Density-matrix bounds for acrylonitrile (H₂CCHCN) as it twists about C1–C2, (8e, 7o)

The model geometry is planar Cs, with these bond lengths in Å: C1–C2 1.33; C2–C3 1.41; C3–N 1.15; C1–H1 1.08; C1–H2 1.08; C2–H3 1.09. Angles: C2–C3–N 180°, C3–C2–C1 123°, H3–C2–C1 122°, H1–C1–C2 122°, H2–C1–C2 122°. Dihedral: C3–C2–C1–H1 0°. From there the two halves turn rigidly about C1–C2, until the dihedral H1–C1–C2–C3 is θ = 0°, 20°, 40°, 55°, 70°, 80° and 90°. At each point H is the Coulomb Hamiltonian of 8 electrons in the 7 natural orbitals of a singlet CASSCF/cc-pVDZ solution, with 10 inner orbitals kept full. This finite model is defined by its integrals in double precision, and its lower bounds say nothing about the continuum.

Orbitals at 0° (main atomic weights):
1: on N; N 2s 54%, N 2p 39%
2: π(C2–C3, C3–N); C3 2p 45%, N 2p 38%
3: in-plane π(C3–N); N 2p 53%, C3 2p 46%
4: π(C1–C2); C1 2p 42%, C2 2p 38%
5: π*(C1–C2); C1 2p 44%, C2 2p 27%
6: in-plane π*(C3–N); C3 2p 51%, N 2p 46%
7: π*(C2–C3, C3–N); C3 2p 42%, N 2p 28%

E(θ) is H's lowest singlet eigenvalue, in millihartree (mEh) from −169.778 hartree. The correlation energy will mean its depth below Φ, the closed-shell determinant of these orbitals with most weight in that state (or the lowest, where none has any). How do the lower bounds hold up along this path, and do MP2 or coupled cluster fall below them?

Energy bounds are rounded outwards (lower ones down, upper ones up), and MP2, CCSD and CCSD(T) energies towards E. The bounds' gaps, and the percentages that follow, come from the printed numbers.

⟨H⟩ is linear in the one- and two-electron density matrices (the moments), so its minimum under conditions that every state obeys is a lower bound, here certified in interval arithmetic. The minimizing moments are called the optimum. With annihilators a, occupations n = a†a and their total N, ⟨B†B⟩ ≥ 0 for any linear combination B of monomials aa (D), a†a† (Q) or a†a (G). For aaa (T1) or a†aa (T2), the three-electron terms cancel in ⟨B†B + BB†⟩ ≥ 0. The moments are spin-invariant, and obey the sum rules ⟨X(N − 8)⟩ = ⟨XS_z⟩ = 0 for X = 1 or a†a.

Full CI gives the trial state Ψ, which is numerically exact, so the gaps below are the lower bounds' own slack.
θ | natural occupations | weight of Φ | correlation energy | E ≤
0° | 1.99 1.95 1.94 1.91 0.10 0.06 0.05 | 0.90 | 115 | −114.942
20° | 1.99 1.95 1.94 1.90 0.11 0.06 0.05 | 0.89 | 115 | −106.888
40° | 1.99 1.94 1.94 1.88 0.13 0.06 0.05 | 0.88 | 118 | −83.298
55° | 1.99 1.94 1.94 1.83 0.17 0.06 0.06 | 0.86 | 123 | −56.766
70° | 1.99 1.94 1.94 1.70 0.30 0.06 0.06 | 0.80 | 133 | −25.955
80° | 1.99 1.94 1.94 1.47 0.54 0.06 0.06 | 0.69 | 149 | −7.751
90° | 1.99 1.94 1.94 1.00 1.00 0.06 0.06 | < 0.01 | 263 | 0.253
At 90°, Φ's low weight depends on the choice of orbitals: Ψ's leading configuration has two open shells, and mixing those gives a closed-shell determinant with at least half that configuration's weight.
At 90°, Φ is a poor reference. It may lie well above the Hartree–Fock determinant, which would make the relative gaps there look smaller.

Lower bounds, with each gap as a share of the correlation energy:
θ | DQ | DQG | DQG+T1 | DQG+T1+T2
0° | −486 (323%) | −120.71 (5.0%) | −117.96 (2.6%) | −115.738 (0.69%)
20° | −487 (331%) | −112.81 (5.1%) | −109.95 (2.7%) | −107.687 (0.69%)
40° | −491 (346%) | −89.74 (5.5%) | −86.53 (2.7%) | −84.108 (0.69%)
55° | −499 (360%) | −63.95 (5.8%) | −60.25 (2.8%) | −57.595 (0.67%)
70° | −514 (367%) | −34.34 (6.3%) | −29.85 (2.9%) | −26.821 (0.65%)
80° | −524 (346%) | −17.07 (6.3%) | −12.02 (2.9%) | −8.654 (0.61%)
90° | −529 (201%) | −9.48 (3.7%) | −4.20 (1.7%) | −0.686 (0.36%)
mean seconds | 0.2 | 0.4 | 0.9 | 7.9

Next is the DQG optimum, uncertified. An eigenvalue is the least value of a condition's mean square over B with coefficients of norm 1 (– if above −10⁻⁵).
θ | DQG gap | largest difference from Ψ's occupations | T1 eigenvalue | T2 eigenvalue | gap closed by T1
0° | 5.768 | 0.012 | −0.0072 | −0.011 | 48%
20° | 5.922 | 0.013 | −0.0075 | −0.011 | 48%
40° | 6.442 | 0.014 | −0.0081 | −0.012 | 50%
55° | 7.184 | 0.017 | −0.0088 | −0.013 | 52%
70° | 8.385 | 0.021 | −0.010 | −0.016 | 54%
80° | 9.319 | 0.016 | −0.012 | −0.020 | 54%
90° | 9.733 | 0.0099 | −0.015 | −0.021 | 54%

At 0°, Ψ has the leading weights |2222000⟩ 0.896, |2220200⟩ 0.029, |2202020⟩ 0.016 (digits are occupations of that point's natural orbitals, in order). The DQG optimum violates T2, for example on orbitals 3 [in-plane π(C3–N)], 6 [in-plane π*(C3–N)] and 7 [π*(C2–C3, C3–N)]. For B = a†₇↑a₆↑a₃↑ (braces are anticommutators), {B†, B} = n₃↑n₆↑(1−n₇↑) + (1−n₃↑)(1−n₆↑)n₇↑ = n₇↑ + n₃↑n₆↑ − n₃↑n₇↑ − n₆↑n₇↑ has the mean 0.003 in Ψ, but −0.002 in that optimum. Alone, this inequality gives E ≥ −120.63, closing 1.4% of the gap.

That optimum also violates T1, for example on orbitals 2 [π(C2–C3, C3–N)], 3 [in-plane π(C3–N)] and 6 [in-plane π*(C3–N)]. Take B₁ = a₆↓a₃↑a₂↑ and B₂ = a₆↑a₃↑a₂↓.
rounded mean of | Ψ | DQG
{B₁†, B₁} = n₂↑n₃↑n₆↓ + (1−n₂↑)(1−n₃↑)(1−n₆↓) = 1 − n₂↑ − n₃↑ − n₆↓ + n₂↑n₃↑ + n₂↑n₆↓ + n₃↑n₆↓ | 0.0096 | 0.0048
{B₂†, B₂} = n₂↓n₃↑n₆↑ + (1−n₂↓)(1−n₃↑)(1−n₆↑) | 0.0032 | −0.0002
{B₁†, B₂} = [n₃↑ + (1−n₃↑)]a†₂↑a†₆↓a₆↑a₂↓ = a†₂↑a†₆↓a₆↑a₂↓ | 0.0024 | 0.0046
The last column's −0.0002 for B₂ is already impossible, and the cross term makes it worse. For B = B₁ − B₂, ⟨B†B + BB†⟩ = 0.0048 − 0.0002 − 2×0.0046 = −0.0046, against 0.0080 in Ψ. Alone, this 2×2 block gives E ≥ −120.65, closing 1.0% of the gap.

At 90°, where the DQG gap is largest in mEh, Ψ has the leading weights |2221100⟩ 0.931, |2111111⟩ 0.017, |2021120⟩ 0.016. The DQG optimum violates T2, for example on orbitals 2, 3 [π(C3–N)] and 6 [π*(C3–N)]. Take B₁ = a†₃↓a₃↑a₂↑ and B₂ = a†₆↓a₆↑a₂↑.
rounded mean of | Ψ | DQG
{B₁†, B₁} = n₂↑n₃↑(1−n₃↓) + (1−n₂↑)(1−n₃↑)n₃↓ = n₃↓ + n₂↑n₃↑ − n₂↑n₃↓ − n₃↑n₃↓ | 0.0124 | 0.0057
{B₂†, B₂} = n₂↑n₆↑(1−n₆↓) + (1−n₂↑)(1−n₆↑)n₆↓ | 0.0017 | −0.0011
{B₁†, B₂} = [n₂↑ + (1−n₂↑)]a†₃↑a†₆↓a₆↑a₃↓ = a†₃↑a†₆↓a₆↑a₃↓ | 0.0028 | 0.0061
The last column's −0.0011 for B₂ is already impossible, and the cross term makes it worse. For B = B₁ − B₂, ⟨B†B + BB†⟩ = 0.0057 − 0.0011 − 2×0.0061 = −0.0076, against 0.0085 in Ψ. Alone, this 2×2 block gives E ≥ −9.07, closing 4.2% of the gap.

That optimum also violates T1, for example on orbitals 2, 3 [π(C3–N)] and 6 [π*(C3–N)]. Take B₁ = a₆↓a₃↑a₂↑ and B₂ = a₆↑a₃↓a₂↑.
rounded mean of | Ψ | DQG
{B₁†, B₁} = n₂↑n₃↑n₆↓ + (1−n₂↑)(1−n₃↑)(1−n₆↓) = 1 − n₂↑ − n₃↑ − n₆↓ + n₂↑n₃↑ + n₂↑n₆↓ + n₃↑n₆↓ | 0.009 | 0.003
{B₂†, B₂} = n₂↑n₃↓n₆↑ + (1−n₂↑)(1−n₃↓)(1−n₆↑) | 0.003 | −0.001
{B₁†, B₂} = [n₂↑ + (1−n₂↑)]a†₃↑a†₆↓a₆↑a₃↓ = a†₃↑a†₆↓a₆↑a₃↓ | 0.003 | 0.006
The last column's −0.001 for B₂ is already impossible, and the cross term makes it worse. For B = B₁ − B₂, ⟨B†B + BB†⟩ = 0.003 − 0.001 − 2×0.006 = −0.010, against 0.006 in Ψ. Alone, this 2×2 block gives E ≥ −9.30, closing 1.8% of the gap.

MP2, CCSD (iterated from the CISD amplitudes) and CCSD(T) are floating-point values for the same H, on the restricted Hartree–Fock solution that Φ relaxes to. A – means that the method was not run, the reference being too poor, or did not converge.
θ | HOMO–LUMO gap (hartree) | MP2 | CCSD | CCSD(T)
0° | 0.54 | −88.5 | −113.43 | −114.02
20° | 0.53 | −79.8 | −105.35 | −105.97
40° | 0.50 | −53.7 | −81.67 | −82.37
55° | 0.45 | −22.8 | −54.97 | −55.84
70° | 0.39 | 18.2 | −23.7 | −25.10
80° | 0.34 | 52.6 | −4.7 | −7.31
90° | – | – | – | –
All the values shown lie above the upper bounds, and so above E.

One point's lower bound and another's upper bound enclose E(90°) − E(0°), which the trial energies put at 115.195.
conditions | at least | at most | width over that
DQG | −9.48 − (−114.942) = 105.462 | 0.253 − (−120.71) = 120.963 | 13%
DQG+T1 | −4.20 − (−114.942) = 110.742 | 0.253 − (−117.96) = 118.213 | 6.5%
DQG+T1+T2 | −0.686 − (−114.942) = 114.256 | 0.253 − (−115.738) = 115.991 | 1.5%
DQG proves that 0° is the lowest of these points in this orbital space, whereas DQ cannot rule out 20°, 40°, 55°, 70°, 80° or 90°.